Ten spin-polarized electrons on Haldane's sphere at 2l = 16 with Coulomb repulsion in graphene's n = 1 level

N = 10 spin-polarized electrons share the 17 orbitals of one Landau level on a sphere, a finite shell with l = 8. That is one flux quantum below the value 2l = 2 N − 3 of the Moore–Read ν = 1/2 state. With n_m the number of pairs of angular momentum 2l − m (m odd), and Haldane's pseudopotentials V_m as coefficients,
H = 0.5574 n₁ + 0.3439 n₃ + 0.2722 n₅ + 0.238 n₇ + 0.2182 n₉ + 0.2061 n₁₁ + 0.1987 n₁₃ + 0.195 n₁₅.
These are the rounded values for 1/r (in units of e²/εℓ) in graphene's n = 1 level (equal parts of n = 0 and n = 1), with r the chord in magnetic lengths ℓ and radius √(15/2). There is no neutralizing background. Bound the ground-state energy E.

Bounds are rounded outwards (lower ones down, upper ones up), and the certificate's constant down. Gaps come from the printed numbers.

The 8 numbers n_m ≥ 0 sum to 45. Spread evenly over the pair states they give 14.844, the mean energy of all 19,448 states. The occupations 01111100000111110 of the L_z orbitals give E ≤ 14.234. An unrestricted determinant (70 ms) gives E ≤ 14.155. The best vector in 734 occupation states (40 ms) gives E ≤ 13.978. Gaps to the best upper bound are given as shares of the 0.866 gained below that mean.

Minimizing ⟨H⟩ over mean n_m, under conditions that every state obeys, bounds E from below. The rank-k density multipole has the square G_k = 10 + 2 Σ R_k(m) n_m ≥ 0, where the 6j symbol in R_k(m) = 17(−1)^m{8 8 16−m; 8 8 k} makes it a polynomial in x = (16 − m)(17 − m)/144 − 1: R₁ = x, R₂ = (144 x² + x − 48)/95. The seven holes form h_m = n_m − (3/17) w_m ≥ 0 pairs in a channel of w_m states, so n₁ ≥ 93/17, n₃ ≥ 81/17, n₅ ≥ 69/17 and so on.
With G₁ alone, the minimum 12.102 has n₅ = 285/7 and n₇ = 30/7, where R₁ ≈ −0.083, −0.375 and G₁ = 0. Dually, with rounded multipliers, every V_m ≥ 0.2819 + 0.1173 R₁, and Σ R_k n_m ≥ −5, so E ≥ 45·0.2819 − 5·0.1173 ≥ 12.099.
With G₁ and G₂ alone, the minimum 13.118 has n₃ = 23.24, n₅ ≈ 11.44 and n₁₅ = 671/65, where R₂ ≈ −0.397, −0.496, 0.958 and G₁ = G₂ = 0. Dually, again with rounded multipliers, every V_m ≥ 0.3194 + 0.1883 R₁ + 0.0639 R₂, so E ≥ 45·0.3194 − 5·0.2522 ≥ 13.112.
With G₁, …, G₃ alone, the minimum 13.588 has n₁ ≈ 2.86, n₃ ≈ 22.92, n₉ ≈ 12.54 and n₁₁ ≈ 6.68, where R₃ ≈ −0.246, −0.373, 0.360, −0.039 and G₁ = G₂ = G₃ = 0.
With G₁, …, G₄ alone, the minimum 13.607 has n₁ ≈ 3.07, n₃ ≈ 22.35, n₉ ≈ 16.03, n₁₁ ≈ 1.79 and n₁₅ ≈ 1.76, where R₄ ≈ −0.456, 0.095, −0.420, −0.281, 0.861 and G₁ = G₂ = G₃ = G₄ = 0.
Each row gives the bound, and the multipole that its minimum violates most, both from unrounded n_m.
conditions | E ≥ | gap | worst multipole | time
G_k, k ≤ 1 | 12.102 | 217% | G₂ = −33 | <1 ms
G_k, k ≤ 2 | 13.118 | 99% | G₃ = −24 | <1 ms
G_k, k ≤ 3 | 13.588 | 45% | G₉ = −5.1 | <1 ms
G_k, k ≤ 4 | 13.607 | 43% | G₇ = −11 | <1 ms
G_k, k ≤ 5 | 13.607 | 43% | G₇ = −11 | <1 ms
G_k, k ≤ 6 | 13.607 | 43% | G₇ = −11 | <1 ms
G_k, k ≤ 8 | 13.625 | 41% | G₉ = −6.6 | <1 ms
G_k, k ≤ 10 | 13.697 | 32% | all ≥ 0 | 1 ms
all G_k, holes | 13.777 | 23% | all ≥ 0 | 2 ms
Onsager's choice, subtracting the potential's own multipole expansion, gives 13.608 (gap 43%).

A rounded certificate for the full linear program subtracts
0.1051 G₁ + 0.0462 G₂ + 0.0108 G₃ + 0.0732 h₁ + 0.0017 h₇ + 0.0008 h₉ + 0.0005 h₁₅
from H, leaving the constant −1.21248 and pair energies ≥ 0.33300. So E ≥ 45·0.33300 − 1.21248 ≥ 13.772. The best trial state's excess of 0.206 over that sits, by unrounded values, in h₁ (36%), G₁ (21%), G₂ (19%) and G₃ (18%), with the other 6% in smaller terms. The unrounded certificate, which isn't printed, proves the stronger 13.777.

For cubic O, O†O + OO† has no three-body part, so it constrains the n_m too. Its positivity for O = a†a†a† (T1: 19 blocks up to 3×3, 20 ms) gives 13.797 (gap 21%). Adding O = a†a†a (T2: 23 blocks up to 8×8, 70 ms) gives 13.874 (gap 12%). In all, 13.874 ≤ E ≤ 13.978, with the lower bound from the run with T2, whose own certificate isn't printed.

The mean n_m at each optimum, and the structure factor from all the unrounded n_m (uncertified):
m | x | spread evenly | linear program | + T1, T2 | best trial
1 | 0.67 | 10.26 | 5.47 | 5.96 | 6.49
3 | 0.26 | 8.93 | 12.32 | 12.75 | 12.14
5 | −0.08 | 7.61 | 11.79 | 8.40 | 8.09
7 | −0.38 | 6.29 | 3.35 | 5.37 | 5.83
9 | −0.61 | 4.96 | 2.65 | 4.70 | 5.02
11 | −0.79 | 3.64 | 5.06 | 4.05 | 3.93
13 | −0.92 | 2.32 | 3.83 | 2.68 | 2.47
15 | −0.99 | 0.99 | 0.53 | 1.10 | 1.02
G_k/10 for k = 1, …, 12, linear program: 0, 0, 0, 1.40, 1.35, 0.17, 0.82, 0.51, 0.36, 0.05, 0.03, 0.25.
+ T1, T2: 0.00, 0.07, 0.22, 1.01, 1.17, 0.75, 0.51, 0.33, 0.23, 0.22, 0.30, 0.41.
Best trial: 0.04, 0.09, 0.33, 0.87, 1.06, 0.75, 0.49, 0.34, 0.26, 0.27, 0.34, 0.42.

Adding ⟨H⟩ ≤ 13.978 and extremizing each quantity proves that every ground state has 5.83 ≤ ⟨n₁⟩ ≤ 7.06, 9.31 ≤ ⟨n₃⟩ ≤ 13.95, 3.85 ≤ ⟨G₅⟩ ≤ 16.18 and G₁ ≤ 0.799. As L(L + 1) = 72 G₁, its angular momentum is L ≤ 7, out of a possible 35.